Four strictly correlated electrons in a dot of 12 squares

In the continuous plane, the density ρ is constant on unit squares, listed with their lowest corners: A (0,0) 0.5, B (1,0) 0.4, C (0,1) 0.3, D (1,1) 0.4, E (2,1) 0.5, F (3,1) 0.4, G (0,2) 0.1, H (1,2) 0.1, J (2,2) 0.3, K (3,2) 0.4, L (0,3) 0.4, M (1,3) 0.2. Pairs at distance d repel with w = 1/d. V is the least mean repulsion of any plan, a joint distribution of the 4 positions with density ρ.

Bounds on V are rounded outwards (lower ones down, upper ones up). Gaps come from the printed numbers.

With ∫rρ = (7.1, 7.2) and ∫r²ρ ≈ 35.067, the mean d² of a pair is at most (2/3)(35.067 − 102.25/4) ≈ 6.336, which would need a fixed centre of mass. As w is falling and convex in d², V ≥ 2.383.

A plan on cell centres becomes a continuous one, with the same distances, when all particles slide together across their cells. This one gives V ≤ 2.933:
probability | cells | d² | repulsion, rounded
0.1 | ADFJ | 2, 10, 8, 4, 2, 2 | 0.7071 + 0.3162 + 0.3536 + 0.5000 + 0.7071 + 0.7071 = 3.2911
0.1 | ADFL | 2, 10, 9, 4, 5, 13 | 0.7071 + 0.3162 + 0.3333 + 0.5000 + 0.4472 + 0.2774 = 2.5812
0.1 | ADFM | 2, 10, 10, 4, 4, 8 | 0.7071 + 0.3162 + 0.3162 + 0.5000 + 0.5000 + 0.3536 = 2.6931
0.1 | ADJL | 2, 8, 9, 2, 5, 5 | 0.7071 + 0.3536 + 0.3333 + 0.7071 + 0.4472 + 0.4472 = 2.9955
0.1 | AEHK | 5, 5, 13, 2, 2, 4 | 0.4472 + 0.4472 + 0.2774 + 0.7071 + 0.7071 + 0.5000 = 3.0860
0.1 | BCEM | 2, 2, 9, 4, 5, 5 | 0.7071 + 0.7071 + 0.3333 + 0.5000 + 0.4472 + 0.4472 = 3.1419
0.1 | BCFJ | 2, 5, 5, 9, 5, 2 | 0.7071 + 0.4472 + 0.4472 + 0.3333 + 0.4472 + 0.7071 = 3.0891
0.1 | BEGK | 2, 5, 8, 5, 2, 9 | 0.7071 + 0.4472 + 0.3536 + 0.4472 + 0.7071 + 0.3333 = 2.9955
0.1 | BEKL | 2, 8, 10, 2, 8, 10 | 0.7071 + 0.3536 + 0.3162 + 0.7071 + 0.3536 + 0.3162 = 2.7538
0.1 | CEKL | 4, 10, 4, 2, 8, 10 | 0.5000 + 0.3162 + 0.5000 + 0.7071 + 0.3536 + 0.3162 = 2.6931

For a lower bound, take any plan and round each coordinate up or down at random, independently and without bias, to a mesh of spacing h. That adds a variance of h²/6 on average, so if w″ ≤ κ the repulsion rises by at most κh²/6 for each pair and axis, or 2κh² in all. Lowering 1/d to (3c² − d²)/(2c³) for d < c makes κ = 2/c³. Whatever the plan, each cell's weight goes equally to its corners, giving node occupations m. So for any potential u on the nodes, the rounded plan costs at least the mesh bound, Σmu + min(repulsion − Σu), minimized over all their configurations. For h = 1 and c = 2.3, with an optimal u rounded:
y = 0, x = 0, 1, 2: m = 0.125, 0.225, 0.1; u = 0.163, 0.357, 0.39
y = 1, x = 0, 1, 2, 3, 4: m = 0.2, 0.4, 0.325, 0.225, 0.1; u = 0.36, 0.606, 0.678, 0.515, 0.216
y = 2, x = 0, 1, 2, 3, 4: m = 0.1, 0.225, 0.325, 0.4, 0.2; u = 0.357, 0.649, 0.747, 0.578, 0.273
y = 3, x = 0, 1, 2, 3, 4: m = 0.125, 0.2, 0.15, 0.175, 0.1; u = 0.193, 0.451, 0.536, 0.434, 0.165
y = 4, x = 0, 1, 2: m = 0.1, 0.15, 0.05; u = 0, 0.141, 0.183
Rounded down, Σmu is 1.8397 and the minimum is 0.6017, with particles at (1, 1), (1, 1), (4, 1) and (2, 3).

Finer meshes, with upper bounds from sliding plans across cells of side h (the best of which stands for V in gap/V), give
h | nodes | c | mesh bound | 2κh², rounded up | V ≥ | V ≤ | gap/V | time
1 | 21 | 2.3 | 2.441 | 0.329 | 2.112 | 2.933 | 30% | 0.05 s
1/2 | 65 | 1.9 | 2.615 | 0.146 | 2.469 | 2.757 | 11% | 0.9 s
1/3 | 133 | 1.8 | 2.653 | 0.077 | 2.576 | 2.729 | 5.6% | 11 s

Averages over the finest plan (uncertified):
one electron in | the others' centre | nearest neighbour
A, around (0.5, 0.5) | (2.2, 2.2) | 1.7
B, around (1.5, 0.5) | (1.9, 2.2) | 1.7
C, around (0.5, 1.5) | (2.2, 1.9) | 1.7
D, around (1.5, 1.5) | (1.7, 1.9) | 1.7
E, around (2.5, 1.5) | (1.6, 1.9) | 1.7
F, around (3.5, 1.5) | (1.2, 1.8) | 1.7
G, around (0.5, 2.5) | (2.4, 1.6) | 2.0
H, around (1.5, 2.5) | (2.0, 1.4) | 1.8
J, around (2.5, 2.5) | (1.6, 1.5) | 1.7
K, around (3.5, 2.5) | (1.3, 1.6) | 1.7
L, around (0.5, 3.5) | (2.1, 1.5) | 2.4
M, around (1.5, 3.5) | (1.7, 1.2) | 2.2